Ground state of a quantum graph with two independent loops and seven Dirichlet ends

The wires are AB, AC, BC, BD, DE, DF, DG, FH, HI, IJ, IL, JK, JM, KN, LN, AO, CO, FO, HO, KO, LO, NO of length 1. On each, the Hamiltonian is −d²/dx². At an end marked O, ψ = 0. At the vertices A to N, ψ is continuous and its outgoing slopes add up to zero. Bound the lowest level λ₁.

Bounds are rounded outwards (lower ones down, upper ones up), and the tabulated energies are rounded up. Gaps come from the printed bounds.

The total length is 22, and cutting DE, DG or JM would isolate a part from O, so rearrangement onto an interval with one free end gives λ₁ ≥ π²/1936 ≥ 0.00509.

The torsion function w solves −w″ = 1. Its vertex values, named after the vertices, obey Σ(own − neighbour's)/ℓ = Σℓ/2, summed over a vertex's wires, of lengths ℓ:

6A − 2B − 2C = 3
−2A + 6B − 2C − 2D = 3
−2A − 2B + 6C = 3
−B + 4D − E − F − G = 2
−2D + 2E = 1
−2D + 6F − 2H = 3
−2D + 2G = 1
−2F + 6H − 2I = 3
−2H + 6I − 2J − 2L = 3
−2I + 6J − 2K − 2M = 3
−2J + 6K − 2N = 3
−2I + 6L − 2N = 3
−2J + 2M = 1
−2K − 2L + 6N = 3

So (A, B, C, D, E, F, G, H, I, J, K, L, M, N) = (1051, 1532, 1051, 1924, 2114, 1176, 2114, 1034, 1356, 1548, 980, 916, 1738, 822)/380.

wire | ℓ | w, with x from the first end | maximum | ∫w | ∫w²
AB | 1 | 1051/380 + 671x/380 − x²/2 | 4.032 at B | 3.482 | 12.26
AC | 1 | 1051/380 + x/2 − x²/2 | 2.891 at x = 1/2 | 2.849 | 8.12
BC | 1 | 383/95 − 291x/380 − x²/2 | 4.032 at B | 3.482 | 12.26
BD | 1 | 383/95 + 291x/190 − x²/2 | 5.063 at D | 4.631 | 21.53
DE | 1 | 481/95 + x − x²/2 | 5.563 at E | 5.396 | 29.14
DF | 1 | 481/95 − 279x/190 − x²/2 | 5.063 at D | 4.162 | 17.65
DG | 1 | 481/95 + x − x²/2 | 5.563 at G | 5.396 | 29.14
FH | 1 | 294/95 + 12x/95 − x²/2 | 3.103 at x = 12/95 | 2.991 | 8.96
HI | 1 | 517/190 + 128x/95 − x²/2 | 3.568 at I | 3.228 | 10.48
IJ | 1 | 339/95 + 191x/190 − x²/2 | 4.074 at J | 3.904 | 15.27
IL | 1 | 339/95 − 25x/38 − x²/2 | 3.568 at I | 3.073 | 9.56
JK | 1 | 387/95 − 189x/190 − x²/2 | 4.074 at J | 3.410 | 11.81
JM | 1 | 387/95 + x − x²/2 | 4.574 at M | 4.407 | 19.44
KN | 1 | 49/19 + 8x/95 − x²/2 | 2.582 at x = 8/95 | 2.454 | 6.04
LN | 1 | 229/95 + 24x/95 − x²/2 | 2.442 at x = 24/95 | 2.370 | 5.62
AO | 1 | 1051/380 − 861x/380 − x²/2 | 2.766 at A | 1.466 | 2.79
CO | 1 | 1051/380 − 861x/380 − x²/2 | 2.766 at C | 1.466 | 2.79
FO | 1 | 294/95 − 493x/190 − x²/2 | 3.095 at F | 1.631 | 3.46
HO | 1 | 517/190 − 211x/95 − x²/2 | 2.721 at H | 1.444 | 2.70
KO | 1 | 49/19 − 79x/38 − x²/2 | 49/19 at K | 1.373 | 2.44
LO | 1 | 229/95 − 363x/190 − x²/2 | 2.411 at L | 1.289 | 2.15
NO | 1 | 411/190 − 158x/95 − x²/2 | 2.163 at N | 1.165 | 1.75

For a positive function, the least value of −w″/w is a lower bound (Barta), so λ₁ ≥ 1/max w ≥ 0.1797. As a trial state, w gives λ₁ ≤ ∫w/∫w² ≈ 65.07/235.4, at most 0.2765.

Grounding one more vertex (ψ = 0 there) gives a lowest level of at most λ₂. The new torsion function peaks at 4.516 for A, 4.445 for B, 4.516 for C, 4.312 for D, 4.438 for E, 4.159 for F, 4.438 for G, 67/14 for H, 31/6 for I, 5.351 for J, 5.460 for K, 5.419 for L, 5.451 for M and 5.487 for N. With F grounded it has A = 9/4, B = 3, C = 9/4, D = 3, E = 7/2, G = 7/2, H = 121/82, I = 120/41, J = 150/41, K = 98/41, L = 88/41, M = 341/82, N = 165/82 and peaks at M, so Barta gives λ₂ ≥ 0.240.

With more digits, the energy of w is 65.070/235.37 ≈ 0.27646, and its variance is 22/235.37 − 0.27646² ≈ 0.01704. Temple's inequality needs λ₂ above that energy, so 0.24 is of no use with w. Each further step solves −v″ = w and replaces w by v. The table gives its energy and variance, and Temple's bound both with λ₂ ≥ 0.24 and with λ₂ ≥ 0.358, which an exact count of levels proves.

step | upper | variance | lower, with 0.24 | with 0.358 | smaller gap/upper | time so far
1 | 0.2765 | 0.01704 | no bound | 0.0674 | 76% | <1 ms
2 | 0.2631 | 0.00102 | no bound | 0.2523 | 4.1% | 4 ms
3 | 0.2594 | 0.00038 | no bound | 0.2555 | 1.5% | 8 ms
4 | 0.25764 | 0.00019 | no bound | 0.2557 | 0.75% | 10 ms

With the bound on λ₂ at 1.39 times the last energy, this converges slowly. On a wire of length ℓ, a solution of energy k² is fixed by its end values, which allows an exact count. The number of levels below k² is Σ⌊kℓ/π⌋ plus the number of negative Gaussian pivots of the vertex matrix with diagonal Σ cot kℓ and off-diagonals −1/sin kℓ.

Here every kℓ is below π, so only the pivots count.

k | pivots, A to N | count
0.5057 | 5.42, 4.63, 2.88, 5.74, 1.06, 4.16, 0.164, 2.01, 3.30, 4.13, 4.39, 3.63, 0.355, 0.045 | 0
0.5058 | 5.42, 4.63, 2.88, 5.74, 1.06, 4.16, 0.164, 2.00, 3.29, 4.12, 4.38, 3.62, 0.350, −0.030 | 1

The count alone gives 0.25573 ≤ λ₁ ≤ 0.25584.